Exactly solvable pieces for the SU(5) Heisenberg model on the columnar dimer cubic lattice, J = (1, 2/3, 3/4)

SU(5) spins, each with five colours, sit on the infinite columnar dimer cubic lattice. Its 3D cell has two sites (A1, A2), and A2(−1,0,0) is A2 shifted by (−1,0,0) cells. Each cell's six bonds form three symmetry classes:
class 1, J₁ = 1: A1–A2 (making dimers)
class 2, J₂ = 2/3: A1–A2(−1,0,0) (making dimers)
class 3, J₃ = 3/4: A1–A1(0,1,0), A1–A1(0,0,1), A2–A2(0,1,0), A2–A2(0,0,1) (making sheets)
H = Σ J Pᵢⱼ counts each bond once, and Pᵢⱼ swaps two sites' colours. Bound the ground-state energy per site, e.

Decimal bounds are rounded outwards (lower ones down, upper ones up). Gaps and percentages come from the printed numbers.

Let pₖ be the mean of ⟨P⟩ over class k. The classes have 1/2, 1/2 and 2 bonds per site, so e = (1/2)p₁ + (1/3)p₂ + (3/2)p₃. An operator inequality on a small piece, averaged over its symmetry copies, constrains p₁, p₂ and p₃ in any state. Minimizing e under such constraints gives a lower bound. A piece's sites are numbered as listed. The sum C of all swaps within a set equals Σ (column − row) over the boxes of its Young diagram, which has at most five rows, and subsets' diagrams combine by the Littlewood–Richardson rule. Diagrams are given by row lengths, in the order of the C terms.

Single bonds allow −1 ≤ p₁, p₂, p₃ ≤ 1, so e ≥ −7/3, with the optimum p = (−1, −1, −1).

Stars.
(a) On the five-arm star {A1, A2, A1(0,1,0), A1(0,−1,0), A1(0,0,1), A1(0,0,−1)}, P₁₂+P₁₃+P₁₄+P₁₅+P₁₆ = C(1…6) − C(2…6) has minimum −4, at [2,1⁴] [2,1³] (C = −9, −5), and next −3, for example at [2,2,1,1] [2,2,1] (C = −5, −2). Its bonds 1–2 (class 1) and 1–3, 1–4, 1–5, 1–6 (class 3) give p₁ + 4p₃ ≥ −4, which the last optimum's −5 violates.
(b) On the six-arm star {A1, A2, A1(0,1,0), A1(0,−1,0), A1(0,0,1), A1(0,0,−1), A2(−1,0,0)}, P₁₂+P₁₃+P₁₄+P₁₅+P₁₆+P₁₇ = C(1…7) − C(2…7) has minimum −4, at [2,2,1³] [2,2,1,1] (C = −9, −5) and [3,1⁴] [3,1³] (C = −7, −3), and next −3, for example at [2³,1] [2³] (C = −6, −3). Its bonds 1–2 (class 1), 1–7 (class 2) and 1–3, 1–4, 1–5, 1–6 (class 3) give p₁ + p₂ + 4p₃ ≥ −4, which the last optimum's −6 violates.
By p₁ ≥ −1, (a) and (b), e = (1/8)p₁ + (1/24)(p₁ + 4p₃) + (1/3)(p₁ + p₂ + 4p₃) ≥ −1/8 − 1/6 − 4/3 = −13/8, now at p = (−1, 0, −3/4).

Complete multipartite pieces gain nothing, as p = (−1, 0, −3/4) still satisfies all 3 inequalities kept for these pieces, which aren't listed here.

Trial states give upper bounds.
A group of n sites, antisymmetrized in n colours, has P = −1 inside. Between groups of n and m sites with s colours in common, ⟨P⟩ = s/(nm).
Colour {A1, A2, A1(0,1,0), A2(0,1,0)} with 1,2,3,4, {A1(0,0,1), A2(0,0,1), A1(0,1,1), A2(0,1,1)} with 1,2,3,5 and {A1(0,0,2), A2(0,0,2), A1(0,0,3), A2(0,0,3)} with 1,2,4,5, and repeat by (1,1,−1), (1,−1,1) and (0,1,2). Then p₁ = −1, p₂ = 3/16 and p₃ = (6 × (−1) + 18 × 3/16)/24 = −7/64, so e ≤ −77/128 < −0.6015.
Colour {A1, A2, A1(0,0,−1), A2(0,0,−1), A2(0,0,−2)} with 1,2,3,4,5 and {A1(0,0,1), A2(0,0,1), A1(0,−1,1), A2(0,−1,1), A1(0,−2,1)} with 1,2,3,4,5, and repeat by (1,1,−2), (1,−1,1) and (0,1,1). Then p₁ = (4 × (−1) + 1/5)/5 = −19/25, p₂ = 1/5 and p₃ = (6 × (−1) + 14 × 1/5)/20 = −4/25, so e ≤ −83/150 < −0.5533.
Random colours have e = 7/15, and the first state gains 2051/1920 on that.

Each row keeps the pieces above it, except in the last column. Gaps run from the exact fractions above to the −77/128 of the first state, relative to that gain.
pieces added | inequalities kept for these pieces (the strongest for each left side) | e ≥ | gap | e ≥ from these and single bonds
single bonds | 6 | −2.3334 | 162% | −2.3334
stars | 13 | −1.6250 | 96% | −1.6250
complete multipartite pieces | 3 | −1.6250 | 96% | −2.3334
Of the inequalities kept in all rows together, 14 aren't printed above, as no bound in the table needs them.

So −1.6250 ≤ e ≤ −0.6015. The first state leaves slack 0 in p₁ ≥ −1, 41/16 in (a) and 11/4 in (b). Multiplied by 1/8, 1/24 and 1/3, that is 0%, 10% and 90% of the gap of 131/128. With e ≤ −77/128, the inequalities above force p₃ ≤ 0.155.

Varying J₂ alone needs no new inequality. The bound is then a broken line:
J₂ | optimal p | e ≥
0 to 3/4 | (−1, 0, −3/4) | −13/8
3/4 to 2 | (−1, −1, −1/2) | −5/4 − (1/2)J₂